Moment hierarchy for the spin-1/2 anisotropic XY model on the kagome lattice, η = −0.5

Spins 1/2 with Pauli matrices X, Y, Z sit on the infinite kagome lattice (3.6.3.6). Its 2D cell has three sites (A1 to A3), and A2(0,1) is A2 shifted by (0,1) cells. Each cell's six bonds are equivalent, with J = 1: A1–A2, A1–A2(0,1), A1–A3, A1–A3(−1,1), A2–A3, A2–A3(−1,0).
H = Σ J (XᵢXⱼ + η YᵢYⱼ) counts each bond once, with η = −0.5. Bound the ground-state energy per site, e.

Bounds and proved ranges are rounded outwards (lower ends down, upper ends up). Gaps and percentages come from the printed numbers.

Let x be the mean of ⟨XX⟩ over the bonds and y that of ⟨YY⟩ over the bonds. Then e = 2x − y. Squares give a first bound. Products are symmetrized, so that anticommuting strings cancel, and a string outside H is bounded by ±1.
Call A1 site 0 and A2, A3, A2(0,1), A3(−1,1) sites 1 to 4, with T₁ = X₀X₁+X₀X₂+X₀X₃+X₀X₄ and T₂ = Y₀Y₁+Y₀Y₂+Y₀Y₃+Y₀Y₄. For V = 4.4 + T₁ − 0.6 T₂,
  0 ≤ V² = 19.36 + 8.8 T₁ − 5.28 T₂ + T₁² − 1.2 T₁T₂ + 0.36 T₂².
On average T₁ = 4x, T₂ = 4y, T₁² ≤ 12 + 4x, T₁T₂ ≥ −4 and T₂² ≤ 12 + 4y, so 39.2 x − 19.68 y ≥ −40.48.
Multiplying by 0.05081 gives e ≥ −2.05679 + R, with the remainder R = 0.00825 x − 0.00006 y (rounded away from zero). Since x ≥ −1 and y ≤ 1, R ≥ −0.00831. So e ≥ −2.0651.

Any state bounds e from above. These repeat a unit along the given cell vectors, perhaps with commuting or disjoint gates on top, so that interval arithmetic can evaluate them on the infinite lattice.
optimized unit | repeated by | e ≤
three unentangled spins | (1,0) (0,1) | −1 + 10⁻⁶
three spins with 6 commuting gates exp(−iθSᶻSᶻ), one a bond, in local axes | (1,0) (0,1) | −1.2288
one 12-site cluster | (2,0) (0,2) | −1.1857
one 12-site cluster joined by two 4-site gates | (2,0) (0,2) | −1.2479

The matrix ⟨P†Q⟩ over any list of operators is positive semidefinite in every state. A ground state averaged over symmetries keeps its energy, so entries can be equated under translations and 12 point operations, and many vanish or coincide by spin symmetries and time reversal. Optimizing over the remaining entries, or moments, is a semidefinite program, whose dual certificate is verified in interval arithmetic. The list is centred on A1, with 1 included, and reach is the sum of an operator's sites' distances from the centre, in bonds. For example, with A1, A2, A3, A2(0,1) as sites 0 to 3, the matrix's real part includes
P \ Q | X₀ | X₁ | X₂ | iZ₀Y₂ | iZ₀Y₃
X₀ | 1 | x | x | y | y
X₁ | x | 1 | x | 0 | 0
X₂ | x | x | 1 | −⟨Z₀Z₂⟩ | 0
iZ₀Y₂ | y | 0 | −⟨Z₀Z₂⟩ | 1 | ⟨Y₂Y₃⟩
iZ₀Y₃ | y | 0 | 0 | ⟨Y₂Y₃⟩ | 1

rung | operators added (how many) | moments | e ≥ | relative gap to −1.2479 | uncertified x, y | seconds
1 | X, Y, Z to reach 1 (15); H's own bond strings to reach 1 (8) | 9 | −1.4354 | 15% | −0.35, 0.74 | <0.1
2 | X, Y, Z to reach 3 (81); H's own bond strings to reach 6 (88) | 233 | −1.4265 | 14% | −0.31, 0.81 | 0.1
3 | other Pauli strings on bonds to reach 4 (126) | 527 | −1.3161 | 5.5% | −0.27, 0.78 | 0.4
4 | products of spins two steps apart to reach 2 (108) | 1133 | −1.2898 | 3.4% | −0.25, 0.79 | 1
5 | three-spin products to reach 2 (162) | 1331 | −1.2682 | 1.6% | −0.24, 0.79 | 2
6 | H's own bond strings to reach 7 (128); other Pauli strings on bonds to reach 5 (238); three-spin products to reach 5 (702) | 6990 | −1.2606 | 1.0% | −0.23, 0.80 | 91
Three-spin products live on connected triples.

Starting from rung 5's −1.2682, each group of operators is either dropped or extended by one shell, and the extensions' gains were used to choose rung 6:
operators | e ≥ if dropped | next reach (how many) | moments | e ≥ if extended
X, Y, Z | −1.2692 | 4 (135) | 1826 | −1.2681
H's own bond strings | −1.2712 | 7 (128) | 1595 | −1.2669
other Pauli strings on bonds | −1.2708 | 5 (238) | 1910 | −1.2665
products of spins two steps apart | −1.2699 | 3 (180) | 1844 | −1.2668
three-spin products | −1.2898 | 3 (378) | 1541 | −1.2638
Dropping three-spin products costs most, 0.0216 or 106% of that rung's gap. Of the extensions that were run, that of three-spin products gains most, 0.0044 or 22% of that rung's gap. Adding other Pauli strings on bonds gained 0.1104 at first, but only 0.0026 of that is lost by dropping them now.

Rung 6 raises the −2.0651 worked out above to −1.2606, with a separate certificate that isn't printed. So −1.2606 ≤ e ≤ −1.2479, which is 0.2479 to 0.2606 below the unentangled state's −1. Diagonalizing 12 sites with periods (2,−2) (1,1) gives an uncertified −1.2603. Minimizing and maximizing a mean under rung 5 and e ≤ −1.2479 bounds it too.
symmetry-averaged mean | rung 6, uncertified | best trial state | proved range
x | −0.230 | −0.214 | −0.285 to −0.180
y | 0.800 | 0.820 | 0.679 to 0.888
XX on A1–A2(1,0) (2 steps) | 0.054 | not run | −0.083 to 0.197
XX on A1–A1(0,1) (2 steps) | 0.052 | not run | −0.082 to 0.198
XX on A1–A1(1,0) (3 steps) | −0.034 | not run | −0.278 to 0.232
XX on A1–A2(−1,0) (3 steps) | −0.019 | not run | −0.159 to 0.139
XX on A1–A1(1,1) (4 steps) | 0.012 | not run | not run

At other values of η, rung 5 and a state with commuting gates, its repeating unit and angles chosen afresh for each row, give these bounds, beside the rung's uncertified means:
η | e ≥ | e ≤ | relative gap | x | y | XX on A1–A2(1,0)
−1.1 | −2.3360 | −2.3280 | 0.34% | −0.13 | 0.94 | 0.02
−0.9 | −1.9631 | −1.9504 | 0.65% | −0.15 | 0.92 | 0.03
−0.7 | −1.6035 | −1.5819 | 1.4% | −0.19 | 0.88 | 0.04
−0.3 | −0.9771 | −0.9038 | 8.1% | −0.29 | 0.65 | 0.07
−0.1 | −0.7533 | −0.6873 | 9.6% | −0.33 | 0.47 | 0.08
0.3 | −0.8456 | −0.7469 | 13% | −0.33 | −0.31 | 0.06